Ground-state conditions on ⟨X⟩ for the transverse-field Ising ferromagnet on the line graph of the ruby lattice, J = (−1, −1, −1, −1), h = 2

Spins 1/2 with Pauli matrices X, Y, Z sit on the infinite line graph of the ruby lattice (a site on each of its bonds, with two sites joined if those bonds meet). Its 2D cell has twelve sites (A1 to A6, B1 to B6), and B5(−1,0) is B5 shifted by (−1,0) cells. Each cell's 36 bonds form four symmetry classes:
class 1, J₁ = −1: A1–B1, A1–B2, A2–B5(−1,0), A2–B6, A3–B1, A3–B2, A4–B3, A4–B4(0,1), A5–B3(0,−1), A5–B4, A6–B5, A6–B6(1,0) (making squares)
class 2, J₂ = −1: A1–B3, A1–B6, A2–B1, A2–B3(−1,0), A3–B4, A3–B5, A4–B2, A4–B6(0,1), A5–B1, A5–B5(0,−1), A6–B2, A6–B4(1,0) (making dodecagons)
class 3, J₃ = −1: A1–A2, A1–A4, A2–A5(−1,1), A3–A5, A3–A6, A4–A6(−1,1) (making hexagons)
class 4, J₄ = −1: B1–B4, B1–B6, B2–B3, B2–B5, B3–B5, B4–B6 (making triangles)
H = Σ J ZᵢZⱼ − h Σ Xᵢ counts each bond once, with h = 2. Bound x(B), the mean of ⟨X⟩ over the B sites, from both sides, for every periodic state that has the least energy per site, e.

Bounds and ranges are rounded outwards (lower ends down, upper ends up). Widths and percentages come from the printed numbers.

Let z₁, z₂, z₃, z₄ be the means of ⟨ZZ⟩ over each class and x(A), x(B) those of ⟨X⟩ over each letter's sites. Then e = −z₁ − z₂ − 0.5 z₃ − 0.5 z₄ − x(A) − x(B). A ground state is stationary, ⟨[H, O]⟩ = 0 for any local O. It is also stable, ⟨P†[H, P]⟩ ≥ 0, as no local operator P can lower its energy (Bratteli–Kishimoto–Robinson). Both conditions are linear in the state, so they survive averaging over symmetries.

Call B1 site 0 and its neighbours A1, A3, A2, A5, B4, B6 sites 1 to 6. Then
  [H, Z₀]/2i = 2Y₀
  [H, Y₀]/2i = −2Z₀ + X₀Z₁ + X₀Z₂ + X₀Z₃ + X₀Z₄ + X₀Z₅ + X₀Z₆
For P = aZ₀ + ibY₀, stability reads a²(2x(B)) + 2ab(2) + b²(2x(B) + 2z₁ + 2z₂ + 2z₄) ≥ 0 for all real a and b. So x(B) > 0 and, since |⟨ZZ⟩| ≤ 1, the determinant gives 2x(B)² + 6x(B) ≥ 2. That alone proves x(B) ≥ 0.302.
Stationarity of Y₀Z₁, with equivalent strings merged, is
  x(B) + 2⟨Y₀Y₁⟩ − 2z₁ + ⟨X₀Z₁Z₂⟩ + ⟨X₀Z₁Z₃⟩ + ⟨X₀Z₁Z₄⟩ + ⟨X₀Z₁Z₅⟩ + ⟨X₀Z₁Z₆⟩ = 0.

Any state bounds e from above. These repeat a unit along the given cell vectors, perhaps with commuting or disjoint gates on top, so that interval arithmetic can evaluate them on the infinite lattice.
optimized unit | repeated by | e ≤
twelve unentangled spins | (1,0) (0,1) | −3.3333
twelve spins with 36 commuting gates exp(−iθSᶻSᶻ), one a bond, in local axes | (1,0) (0,1) | −3.3352
one 12-site cluster | (1,0) (0,1) | −3.3347
one 12-site cluster joined by two 4-site gates | (1,0) (0,1) | −3.3352

The matrix ⟨P†Q⟩ over any list of operators is positive semidefinite in every state. A ground state averaged over symmetries keeps its energy, so entries can be equated under translations and 12 point operations, and many vanish or coincide by spin symmetries and time reversal. Optimizing over the remaining entries, or moments, is a semidefinite program, whose dual certificate is verified in interval arithmetic. Lists are centred on A1 and B1, with 1 included, and reach is the sum of an operator's sites' distances from the centre, in bonds. This positivity uses X, Y, Z to reach 2 (66+60); H's own bond strings to reach 2 (12+13); other Pauli strings on bonds to reach 2 (96+104). Stability uses X, Y, Z to reach 1 (21+21); bond strings to reach 1 (54+54). The equations come from those short products O of two listed operators whose commutator needs no new moment. Each row minimizes and maximizes x(B), and also e where no trial energy is assumed.
row | constraints | moments | equations | x(B) | width, of the possible 2 | e | seconds for x(B)
1 | positivity, and e at most the unentangled state's | 1327 | 0 | 0.282 to 0.405 | 6.2% | ≥ −3.3392 | 4
2 | positivity, and e at most the best trial state's | 1327 | 0 | 0.293 to 0.394 | 5.1% | ≥ −3.3392 | 4
3 | positivity and stationarity, with no trial state | 1327 | 42 | −0.960 to 0.918 | 94% | −3.3389 to 2.2548 | 4
4 | row 3, and stability for P on one site | 1327 | 42 | 0.333 to 0.869 | 27% | −3.3389 to −2.0405 | 5
5 | row 3, and stability for sums of one-site operators | 1327 | 42 | 0.333 to 0.843 | 26% | −3.3389 to −2.1936 | 4
6 | row 5, with bond strings in those sums | 1465 | 89 | 0.337 to 0.802 | 23% | −3.3383 to −2.3530 | 8
7 | row 6 without stationarity | 1465 | 0 | 0.337 to 0.830 | 25% | −3.3386 to −2.3143 | 7
8 | row 6, and e at most the best trial state's | 1465 | 89 | 0.337 to 0.350 | 0.65% | ≥ −3.3383 | 8
9 | row 8 with longer lists | 3360 | 115 | 0.337 to 0.346 | 0.45% | ≥ −3.3372 | 50

Row 9 takes X, Y, Z to reach 3 (135+126); H's own bond strings to reach 5 (82+75) for positivity. The trial energy alone (row 2) leaves a window of 0.101, stability and stationarity alone (row 6) leave 0.465, and together (row 8) they leave 0.013. With no wavefunction at all, the conditions prove e ≤ −2.3530, which is weaker than even the unentangled state.

The rows' certificates aren't printed. Row 9 gives the best lower bound on e, and a trial state the best upper one. So −3.3372 ≤ e ≤ −3.3352. Quantum Monte Carlo on 768 sites at temperature 1/10 gives an uncertified −3.3355 ± 0.0008.
The result is 0.337 ≤ x(B) ≤ 0.346, from row 9. The unentangled state has 0.333, which is ruled out, and the best trial state has 0.337. Row 8 also bounds other symmetry-averaged means:
mean | proved range
z₁ | 0.878 to 0.888
z₂ | 0.878 to 0.888
z₃ | 0.877 to 0.888
ZZ on A1–A3 (2 steps apart) | 0.873 to 0.887
ZZ on A1–B4 (2 steps apart) | 0.874 to 0.886
ZZ on A1–B1(0,1) (3 steps apart) | 0.870 to 0.887

At other fields, row 6 needs no trial state to give:
h | x(B) | e | width of e's range, relative to its lower end
0.5 | 0.083 to 0.745 | −3.0209 to −0.8545 | 72%
1 | 0.167 to 0.765 | −3.0837 to −1.3935 | 55%
1.5 | 0.251 to 0.778 | −3.1890 to −1.8823 | 41%
2.5 | 0.424 to 0.833 | −3.5329 to −2.8183 | 20%
3 | 0.513 to 0.865 | −3.7739 to −3.2844 | 13%
4 | 0.698 to 0.917 | −4.4029 to −4.2259 | 4.0%